Is there a complete gap above band 1 of an oblique lattice with plane group p1?

An atom in the infinite continuum has H = −∇² + V with

V = cos x + 0.6 sin y + 0.6 cos(x + y).

The coordinates are the phases bᵢ·r of the cell's reciprocal basis, so ∇² = ∂x² + 0.5∂x∂y + 1.25∂y², with energies in units of ħ²b₁²/2m. Reciprocal vectors G = (h, j) have integer entries, and |G|² = h² + 0.5hj + 1.25j². Bound Δ = min E₂(k) − max E₁(k), over the whole Brillouin zone of the primitive cell. Γ is the point k = 0.

Bounds are rounded outwards (lower ones down, upper ones up), and squared distances are rounded up. Percentages and bounds on Δ come from the printed numbers, unless marked “before rounding” or “by slope”.

Term by term V ≥ −(1×1 + 0.6×1 + 0.6×1) = −2.2, and subdividing the cell proves V ≥ v = −1.93. Treated as separate oscillators (uncertified), the wells give Δ ≈ 1.1.

well at (in units of π) | per primitive cell | V | curvatures κ | quanta √(2κ) | lowest level
(1.11, 1.69) | 1 | −1.92 | 0.600, 2.31 | 1.10, 2.15 | −0.30

Symmetry and time reversal leave 1/2 of the zone, a polygon with corners (5/38, −10/19), (−5/38, 10/19), (23/38, −8/19), (15/38, 8/19) and (15/38, −11/19), where |k|² ≤ 35/76. Plane waves up to a cutoff give upper bounds. On the rest H(k) ≥ d(G) = (|G| − |k|max)² − 1.93. If every d exceeds 0.6, subtracting Σ V|G⟩⟨G|V/(d − 0.6) over them (Schur) gives a lower matrix, whose levels below 0.6 are lower bounds at every k. Where a coarse search puts the edges, the two matrices give:

G² up to | waves | least d | E₁ at (1/2, −1/2) | E₂ at (1/2, −1/2)
4 | 11 | (√4.25 − 0.679)² − 1.93 ≈ −0.02 | ≤ −0.421, no lower bound | ≤ 0.222, no lower bound
7 | 23 | (√8.75 − 0.679)² − 1.93 ≈ 3.3 | [−0.4845, −0.4795] | [0.1242, 0.1304]
17 | 51 | (√18.25 − 0.679)² − 1.93 ≈ 11.0 | [−0.481504, −0.481490] | [0.127627, 0.127634]

With 51 waves, the symmetry points and corners show that Δ ≤ 0.128 + 0.482 = 0.61:

k | levels for V = 0 | E₁ | E₂
Γ | 0, 1 (×2) | [−0.591, −0.590] | [0.526, 0.527]
(1/2, 0) | 1/4 (×2) | [−0.565, −0.564] | [0.343, 0.344]
(0, 1/2) | 5/16 (×2) | [−0.503, −0.502] | [0.130, 0.131]
(1/2, −1/2) | 7/16 (×2) | [−0.482, −0.481] | [0.127, 0.128]
(5/38, −10/19) | 0.33 (×2) | [−0.500, −0.499] | [0.132, 0.133]
(23/38, −8/19) | 0.46 (×3) | [−0.490, −0.489] | [0.145, 0.146]

In between, use that H(k) − |k|² is affine in k. Cut the domain into six cells and freeze the lowest state of each centre. Its energy is at least E₁ and convex in k, so the corners prove E₁ ≤ −0.336:

corners | top Ritz value there
(0, 0), (−5/38, 10/19), (15/38, 8/19) | −0.474, −0.403, −0.363
(5/38, −10/19), (0, 0), (5/19, −1/19) | −0.349, −0.562, −0.538
(5/38, −10/19), (23/38, −8/19), (5/19, −1/19) | −0.371, −0.400, −0.498
(5/38, −10/19), (23/38, −8/19), (15/38, −11/19) | −0.433, −0.401, −0.478
(5/19, −1/19), (0, 0), (15/38, 8/19) | −0.558, −0.526, −0.336
(5/19, −1/19), (23/38, −8/19), (15/38, 8/19) | −0.543, −0.351, −0.339

For E₂, cut the domain afresh, and in each cell add to the lower matrix a large multiple of the projector on the centre's lowest state. That has rank one, so the least eigenvalue μ is still at most E₂. For any point c, μ − |k − c|² is concave in k, so its least value at the corners bounds the whole cell. With rounded entries this gives E₂ ≥ −0.167:

corners | μ there | c | squared distance to c | least difference
(0, 0), (−5/38, 10/19), (15/38, 8/19) | 0.515, 0.050, 0.144 | (0.04, 0.49) | 0.312, 0.028, 0.120 | 0.022
(5/38, −10/19), (0, 0), (5/19, −1/19) | 0.009, 0.504, 0.404 | (5/38, −10/19) | 0, 0.329, 0.329 | 0.009
(5/38, −10/19), (23/38, −8/19), (5/19, −1/19) | 0.087, 0.103, 0.378 | (0.35, −0.48) | 0.056, 0.078, 0.218 | 0.025
(5/38, −10/19), (23/38, −8/19), (15/38, −11/19) | 0.132, 0.144, 0.135 | (0.36, −0.48) | 0.061, 0.072, 0.012 | 0.071
(5/19, −1/19), (0, 0), (15/38, 8/19) | 0.404, 0.516, 0.104 | (0.37, 0.4) | 0.292, 0.411, 0.002 | 0.102
(5/19, −1/19), (23/38, −8/19), (15/38, 8/19) | 0.390, 0.034, 0.055 | (0.5, −0.01) | 0.064, 0.201, 0.221 | −0.167

Conversely, E₁ ≥ −0.481504 at (1/2, −1/2) and E₂ ≤ 0.127634 there too, so Δ ≤ 0.609138. The slack is the distance to that, as a share of its size. Now bisect the worst cell repeatedly, each half keeping its parent's bound if that is better. Here the corner values and distances aren't rounded. For comparison, the last column uses only that √(E + 1.93) has slope at most 1 in k, with at least as many cells.

cells | max E₁ ≤ | min E₂ ≥ | Δ ≥ | slack | time | Δ ≥, by slope
3 + 3 | −0.141 | −0.384 | −0.243 | 140% | 21 ms | −3.029
6 + 6 | −0.336 | −0.166 | 0.170 | 72% | 57 ms | −1.681
24 + 24 | −0.436 | 0.103 | 0.539 | 12% | 0.3 s | −0.417
100 + 100 | −0.48110 | 0.12728 | 0.60838 | 0.12% | 1.1 s | 0.207
400 + 400 | −0.481490 | 0.127627 | 0.609117 | 0.0034% | 4.6 s | 0.455

So 0.609117 ≤ Δ ≤ 0.609138, and the gap is complete. Before rounding, the cutoff's uncertainty in the two levels behind the upper bound makes up nearly all of this interval. Discarding the cells whose bounds rule them out puts the maximum within 0.033 of (1/2, −1/2), up to symmetry. The oscillator estimate is about 1.8 times the gap.

The same proof at other depths gives:

V scaled by | max E₁ | min E₂ | Δ
0.25 | [0.308, 0.309] | [0.347, 0.349] | [0.038, 0.041]
0.5 | [0.073, 0.074] | [0.318, 0.319] | [0.244, 0.246]
0.75 | [−0.194, −0.193] | [0.241, 0.242] | [0.434, 0.436]
1 | [−0.481504, −0.481490] | [0.127627, 0.127634] | [0.609117, 0.609138]